Diffusion coefficient of an exclusion process with longer or concerted jumps

Each site of an infinite chain is empty (0) or holds a particle (1). Strings of adjacent sites change at these rates:
0101 ⇌ 0011: 2 both ways
1100 ⇌ 1010: 2 both ways
1101 ⇌ 1011: 1 both ways
100 ⇌ 001: 1/2 both ways
1000 ⇌ 0001: 1/2 both ways
In equilibrium the sites are independent, and 0, 1 have probabilities 1/2, 1/2. Particles are conserved, so there is no gap: if nothing else is conserved, hydrodynamics predicts that a wave of small wave number k relaxes at the rate Dk². Bound the Green–Kubo coefficient D.

Bounds are rounded outwards (lower ones down, upper ones up). Percentages come from the printed bounds, and the one after “at least” is rounded down.

The density is 1/2, and the particle number's variance per site is χ = 1/4. By the Varadhan–Spohn formula, Dχ is the infimum of ΣPc(d + δG)². The sum is over the forward moves, of probability P, rate c and particle displacement d, and δG is the change in any weighted count G of local patterns. G = 0 gives Dχ ≤ (1/16)(2) + (1/16)(2) + (1/16) + (1/8)(1/2)(4) + (1/16)(1/2)(9) = 27/32, so D ≤ 27/8.

Upper bounds. Let N count a pattern, with * for any site. Scaling one count optimally removes b²/A, where b = ΣPc·d·δG and A = ΣPc·δG². For G = N(1*11) − N(11*1), the flux Pc splits by (d, δG) as (1, −1): 9/64, (1, 0): 33/256, (1, 1): 5/128, (1, 2): 1/256, (2, −2): 1/1024, (2, −1): 3/256, (2, 0): 19/512, (2, 1): 3/256, (2, 2): 1/1024, (3, −2): 1/2048, (3, −1): 3/512, (3, 0): 19/1024, (3, 1): 3/512, (3, 2): 1/2048. The distinct gains from a pattern of up to 4 sites that contains no 0, alone or less its mirror image:
G | b | A | D ≤
N(1*11) | −3/64 | 41/256 | 3.321
N(1*11) − N(11*1) | −3/32 | 31/128 | 3.230

Lower bounds. Take other reversible rates a, of either sign, on the same moves, such that forward minus backward rates in a window equal h(window less its last site) − h(window less its first). Then ΣPa·δG = 0 for every G, and Cauchy–Schwarz gives Dχ ≥ (ΣPad)²/Σ(Pa²/c).
With each rule padded to 4 sites (an odd extra site goes on the right), take a = 3 for 0101→0011, 3 for 1100→1010, 6 for 1101→1011, 4 for 1000→0010, 4 for 1001→0011, 6 for 1000→0001. Then h = 6[**1] + 10[*1*] − 3[*11] + 10[1**] − 9[1*1] − 7[11*] + 6[111], where brackets test a pattern. So Dχ ≥ (23/8)²/(181/16), and D ≥ 529/181.
With each rule padded to 6 sites (an odd extra site goes on the right), take a = 8 for 001010→000110, 5 for 001011→000111, 9 for 101010→100110, 6 for 101011→100111, 7 for 011000→010100, 9 for 011001→010101, 4 for 111000→110100, 6 for 111001→110101, 11 for 011010→010110, 8 for 011011→010111, 8 for 111010→110110, 5 for 111011→110111, 6 for 010000→000100, 7 for 010001→000101, 6 for 010010→000110, 6 for 010011→000111, 6 for 110000→100100, 7 for 110001→100101, 4 for 110010→100110, 4 for 110011→100111, 9 for 010000→000010, 8 for 010001→000011, 9 for 110000→100010, 8 for 110001→100011. Then h = 9[***1*] − [***11] + 15[**1**] + [**1*1] − 2[**11*] − 3[**111] + 15[*1***] − 16[*1*1*] + 4[*1*11] − 8[*11**] − [*11*1] + 6[*111*] + [1**11] + [1*1*1] − 2[1*111] − 2[11**1] + 3[11*1*] + [11*11] − 3[111**] + [111*1]. So Dχ ≥ (35/8)²/(399/16), and D ≥ 175/57.

Optimizing over all patterns, or all such rates, within a window:
sites | independent choices of a | D ≥ | D ≤ | seconds
2 | – | – | 3.375 | <0.01
3 | – | – | 3.375 | <0.01
4 | 3 | 2.925 | 3.230 | 0.01
5 | – | – | 3.2253 | 0.03
6 | 8 | 3.073 | 3.2222 | 0.2
7 | – | – | 3.2215 | 0.4
8 | 25 | 3.195 | 3.2213 | 2
10 | 91 | 3.2172 | – | 2

So 3.2172 ≤ D ≤ 3.2213, a width of 0.13% of the upper bound. The uncorrelated estimate G = 0 is too high by at least 4.7%. With the same rates at other densities (a on 8 sites, G on 7):
density | bound from G = 0 | D ≥ | D ≤
1/10 | 5.815 | 5.792 | 5.797
1/4 | 4.844 | 4.745 | 4.763
3/4 | 2.094 | 1.986 | 1.998
9/10 | 1.415 | 1.389 | 1.391